Density-matrix bounds for AlBr as its bond stretches, (10e, 8o)

The bond length is set to r = 2, 2.31, 2.8, 3.3, 3.9 and 4.6 Å. At each point H is the Coulomb Hamiltonian of 10 electrons in the 8 natural orbitals of a ¹A₁ CASSCF/cc-pVDZ solution, with 19 inner orbitals (10 a₁, 1 a₂, 4 b₁, 4 b₂) kept full. This finite model is defined by its integrals in double precision, and its lower bounds say nothing about the continuum.

Orbitals at 2.31 Å (C2v labels; main atomic weights; outer means beyond the valence shells):
1 (a₁): Br 4sσ
2 (b₁), 3 (b₂): Br 4pπ
4 (a₁): σ; Br 4p 81%, Al 3p 9%
5 (a₁): σ on Al; Al 3s 83%, Al 3p 14%
6 (b₁), 7 (b₂): Al 3pπ
8 (a₁): partly outer σ

E(r) is H's lowest singlet eigenvalue, in millihartree (mEh) from −2814.367 hartree. The correlation energy will mean its depth below the restricted Hartree–Fock solution of H that is reached from Φ, the closed-shell determinant of these orbitals with most weight in that state. How do the lower bounds hold up along this path, and do MP2 or coupled cluster fall below them?

Energy bounds are rounded outwards (lower ones down, upper ones up), and MP2, CCSD and CCSD(T) energies towards E. The bounds' gaps, and the percentages that follow, come from the printed numbers.

⟨H⟩ is linear in the one- and two-electron density matrices (the moments), so its minimum under conditions that every state obeys is a lower bound, here certified in interval arithmetic. The minimizing moments are called the optimum. With annihilators a, occupations n = a†a and their total N, ⟨B†B⟩ ≥ 0 for any linear combination B of monomials aa (D), a†a† (Q) or a†a (G). For aaa (T1) or a†aa (T2), the three-electron terms cancel in ⟨B†B + BB†⟩ ≥ 0. The moments are spin-invariant, and obey the sum rules ⟨X(N − 10)⟩ = ⟨XS_z⟩ = 0 for X = 1 or a†a.

Full CI gives the trial state Ψ (¹A₁), which is numerically exact, so the gaps below are the lower bounds' own slack.
r | natural occupations | weight of Φ | correlation energy | E ≤
2 Å | 2.00 2.00 2.00 1.99 1.88 0.06 0.06 0.01 | 0.93 | 40.4 | −2.130
2.31 Å | 2.00 2.00 2.00 1.99 1.89 0.06 0.06 0.02 | 0.93 | 41.1 | −40.826
2.8 Å | 2.00 2.00 2.00 1.98 1.89 0.06 0.06 0.03 | 0.93 | 41.3 | −20.498
3.3 Å | 2.00 2.00 2.00 1.97 1.90 0.05 0.05 0.04 | 0.93 | 41.1 | 17.240
3.9 Å | 2.00 2.00 2.00 1.95 1.90 0.06 0.05 0.05 | 0.92 | 41.3 | 55.963
4.6 Å | 2.00 2.00 2.00 1.91 1.87 0.13 0.05 0.05 | 0.89 | 45.9 | 88.285

Lower bounds, with each gap as a share of the correlation energy:
r | DQ | DQG | DQG+T1 | DQG+T1+T2
2 Å | −49.5 (117%) | −4.64 (6.2%) | −2.899 (1.9%) | −2.178 (0.12%)
2.31 Å | −101.2 (147%) | −43.48 (6.5%) | −41.833 (2.5%) | −40.874 (0.12%)
2.8 Å | −92.3 (174%) | −23.83 (8.1%) | −21.843 (3.3%) | −20.530 (0.077%)
3.3 Å | −71.4 (216%) | 13.67 (8.7%) | 15.858 (3.4%) | 17.219 (0.051%)
3.9 Å | −67.2 (298%) | 52.61 (8.1%) | 54.576 (3.4%) | 55.950 (0.031%)
4.6 Å | −41.9 (284%) | 85.40 (6.3%) | 86.649 (3.6%) | 88.278 (0.015%)
mean seconds | 0.07 | 0.1 | 0.3 | 1.9

Next is the DQG optimum, uncertified. An eigenvalue is the least value of a condition's mean square over B with coefficients of norm 1 (– if above −10⁻⁵).
r | DQG gap | largest difference from Ψ's occupations | T1 eigenvalue | T2 eigenvalue | gap closed by T1
2 Å | 2.51 | 0.0039 | −0.0033 | −0.0052 | 69%
2.31 Å | 2.654 | 0.0047 | −0.0033 | −0.0054 | 62%
2.8 Å | 3.332 | 0.010 | −0.0066 | −0.0089 | 60%
3.3 Å | 3.57 | 0.015 | −0.0096 | −0.014 | 61%
3.9 Å | 3.353 | 0.018 | −0.011 | −0.017 | 59%
4.6 Å | 2.885 | 0.018 | −0.0092 | −0.013 | 43%

At 2.31 Å, Ψ has the leading weights |22222000⟩ 0.933, |22220200⟩ 0.028, |22220020⟩ 0.028 (digits are occupations of that point's natural orbitals, in order). The DQG optimum violates T1, for example on orbitals 5 [σ on Al] and 6, 7 [Al 3pπ]. For B = a₇↑a₆↑a₅↓ (braces are anticommutators), {B†, B} = n₅↓n₆↑n₇↑ + (1−n₅↓)(1−n₆↑)(1−n₇↑) = 1 − n₅↓ − n₆↑ − n₇↑ + n₅↓n₆↑ + n₅↓n₇↑ + n₆↑n₇↑ has the mean 0.0005 in Ψ, but −0.0012 in that optimum. Alone, this inequality gives E ≥ −43.33, closing 5.7% of the gap.

That optimum also violates T2, for example on orbitals 2 [Br 4pπ], 5 [σ on Al] and 6 [Al 3pπ]. Take B₁ = a†₆↓a₅↑a₂↑ and B₂ = a†₅↓a₆↑a₂↑.
rounded mean of | Ψ | DQG
{B₁†, B₁} = n₂↑n₅↑(1−n₆↓) + (1−n₂↑)(1−n₅↑)n₆↓ = n₆↓ + n₂↑n₅↑ − n₂↑n₆↓ − n₅↑n₆↓ | 0.9401 | 0.9400
{B₂†, B₂} = n₂↑(1−n₅↓)n₆↑ + (1−n₂↑)n₅↓(1−n₆↑) | 0.0287 | 0.0288
{B₁†, B₂} = −[n₂↑ + (1−n₂↑)]a†₅↑a†₅↓a₆↓a₆↑ = −a†₅↑a†₅↓a₆↓a₆↑ | 0.1635 | 0.1687
In the last column the cross term's size exceeds the Cauchy–Schwarz limit √(0.9400×0.0288) = 0.1645. For B = B₁ − 5B₂, ⟨B†B + BB†⟩ = 0.9400 + 25×0.0288 − 10×0.1687 = −0.0270, against 0.0226 in Ψ. Alone, this 2×2 block gives E ≥ −43.44, closing 1.5% of the gap.

At 3.3 Å, where the DQG gap is largest in mEh, Ψ has the leading weights |22222000⟩ 0.929, |22220200⟩ 0.024, |22220020⟩ 0.024. The DQG optimum violates T1, for example on orbitals 4 [σ], 5 [Al 3sσ], 6, 7 [Al 3pπ] and 8 [σ*]. Take B₁ = a₈↑a₆↓a₆↑, B₂ = a₈↑a₇↓a₇↑, B₃ = a₈↑a₅↓a₅↑ and B₄ = a₈↑a₄↓a₄↑.
rounded mean of | Ψ | DQG
{B₁†, B₁} = n₆↑n₆↓n₈↑ + (1−n₆↑)(1−n₆↓)(1−n₈↑) = 1 − n₆↑ − n₆↓ − n₈↑ + n₆↑n₆↓ + n₆↑n₈↑ + n₆↓n₈↑ | 0.955 | 0.957
{B₂†, B₂} = n₇↑n₇↓n₈↑ + (1−n₇↑)(1−n₇↓)(1−n₈↑) | 0.955 | 0.957
{B₃†, B₃} = n₅↑n₅↓n₈↑ + (1−n₅↑)(1−n₅↓)(1−n₈↑) | 0.064 | 0.055
{B₄†, B₄} = n₄↑n₄↓n₈↑ + (1−n₄↑)(1−n₄↓)(1−n₈↑) | 0.003 | 0.002
{B₁†, B₂} = [n₈↑ + (1−n₈↑)]a†₆↑a†₆↓a₇↓a₇↑ = a†₆↑a†₆↓a₇↓a₇↑ | 0.025 | 0.029
{B₁†, B₃} = [n₈↑ + (1−n₈↑)]a†₆↑a†₆↓a₅↓a₅↑ = a†₆↑a†₆↓a₅↓a₅↑ | −0.153 | −0.164
{B₁†, B₄} = [n₈↑ + (1−n₈↑)]a†₆↑a†₆↓a₄↓a₄↑ = a†₆↑a†₆↓a₄↓a₄↑ | −0.001 | −0.001
{B₂†, B₃} = [n₈↑ + (1−n₈↑)]a†₇↑a†₇↓a₅↓a₅↑ = a†₇↑a†₇↓a₅↓a₅↑ | −0.153 | −0.164
{B₂†, B₄} = [n₈↑ + (1−n₈↑)]a†₇↑a†₇↓a₄↓a₄↑ = a†₇↑a†₇↓a₄↓a₄↑ | −0.001 | −0.001
{B₃†, B₄} = [n₈↑ + (1−n₈↑)]a†₅↑a†₅↓a₄↓a₄↑ = a†₅↑a†₅↓a₄↓a₄↑ | 0.005 | 0.008
For B = B₁ + B₂ + 5B₃ − 5B₄, the last column gives ⟨B†B + BB†⟩ = 0.957 + 0.957 + 25×0.055 + 25×0.002 + 2×0.029 − 10×0.164 + 10×0.001 − 10×0.164 + 10×0.001 − 50×0.008 = −0.263, against 0.345 in Ψ. Alone, this 4×4 block gives E ≥ 14.22, closing 15% of the gap.

That optimum also violates T2, for example on orbitals 4 [σ], 5 [Al 3sσ] and 8 [σ*]. Take B₁ = a†₈↓a₅↑a₄↑ and B₂ = a†₅↓a₈↑a₄↑.
rounded mean of | Ψ | DQG
{B₁†, B₁} = n₄↑n₅↑(1−n₈↓) + (1−n₄↑)(1−n₅↑)n₈↓ = n₈↓ + n₄↑n₅↑ − n₄↑n₈↓ − n₅↑n₈↓ | 0.9303 | 0.9394
{B₂†, B₂} = n₄↑(1−n₅↓)n₈↑ + (1−n₄↑)n₅↓(1−n₈↑) | 0.0018 | 0.0029
{B₁†, B₂} = −[n₄↑ + (1−n₄↑)]a†₅↑a†₅↓a₈↓a₈↑ = −a†₅↑a†₅↓a₈↓a₈↑ | 0.0405 | 0.0688
In the last column the cross term's size exceeds the Cauchy–Schwarz limit √(0.9394×0.0029) = 0.0522. For B = B₁ − 10B₂, ⟨B†B + BB†⟩ = 0.9394 + 100×0.0029 − 20×0.0688 = −0.1466, against 0.3003 in Ψ. Alone, this 2×2 block gives E ≥ 13.79, closing 3.4% of the gap.

At 4.6 Å, Ψ has the leading weights |22222000⟩ 0.891, |22220200⟩ 0.049, |22202020⟩ 0.014. The DQG optimum violates T1, for example on orbitals 4 [Al 3sσ], 5 [σ] and 6 [σ*]. Take B₁ = a₆↑a₅↓a₅↑ and B₂ = a₆↑a₅↑a₄↓.
rounded mean of | Ψ | DQG
{B₁†, B₁} = n₅↑n₅↓n₆↑ + (1−n₅↑)(1−n₅↓)(1−n₆↑) = 1 − n₅↑ − n₅↓ − n₆↑ + n₅↑n₅↓ + n₅↑n₆↑ + n₅↓n₆↑ | 0.0060 | 0.0094
{B₂†, B₂} = n₄↓n₅↑n₆↑ + (1−n₄↓)(1−n₅↑)(1−n₆↑) | 0.0101 | 0.0058
{B₁†, B₂} = −[n₅↑n₆↑ − (1−n₅↑)(1−n₆↑)]a†₅↓a₄↓ = (1 − n₅↑ − n₆↑)a†₅↓a₄↓ | −0.0067 | −0.0113
In the last column the cross term's size exceeds the Cauchy–Schwarz limit √(0.0094×0.0058) = 0.0074. For B = B₁ + B₂, ⟨B†B + BB†⟩ = 0.0094 + 0.0058 − 2×0.0113 = −0.0074, against 0.0027 in Ψ. Alone, this 2×2 block, the better of two tried, gives E ≥ 85.53, closing 4.5% of the gap.

MP2, CCSD (iterated from the CISD amplitudes) and CCSD(T) are floating-point values for the same H, on the restricted Hartree–Fock solution that Φ relaxes to.
r | HOMO–LUMO gap (hartree) | MP2 | CCSD | CCSD(T)
2 Å | 0.43 | 14.2 | −1.947 | −2.094
2.31 Å | 0.43 | −24.3 | −40.55 | −40.767
2.8 Å | 0.41 | −3.8 | −19.89 | −20.337
3.3 Å | 0.37 | 34.1 | 17.95 | 17.44
3.9 Å | 0.31 | 73.0 | 56.56 | 56.110
4.6 Å | 0.24 | 107.4 | 88.77 | 88.319
All the values shown lie above the upper bounds, and so above E.

One point's lower bound and another's upper bound enclose E(4.6 Å) − E(2.31 Å), which the trial energies put at 129.111.
conditions | at least | at most | width over that
DQG | 85.40 − (−40.826) = 126.226 | 88.285 − (−43.48) = 131.765 | 4.3%
DQG+T1 | 86.649 − (−40.826) = 127.475 | 88.285 − (−41.833) = 130.118 | 2.0%
DQG+T1+T2 | 88.278 − (−40.826) = 129.104 | 88.285 − (−40.874) = 129.159 | 0.043%
DQG proves that 2.31 Å is the lowest of these points in this orbital space, whereas DQ cannot rule out 2 Å, 2.8 Å, 3.3 Å, 3.9 Å or 4.6 Å.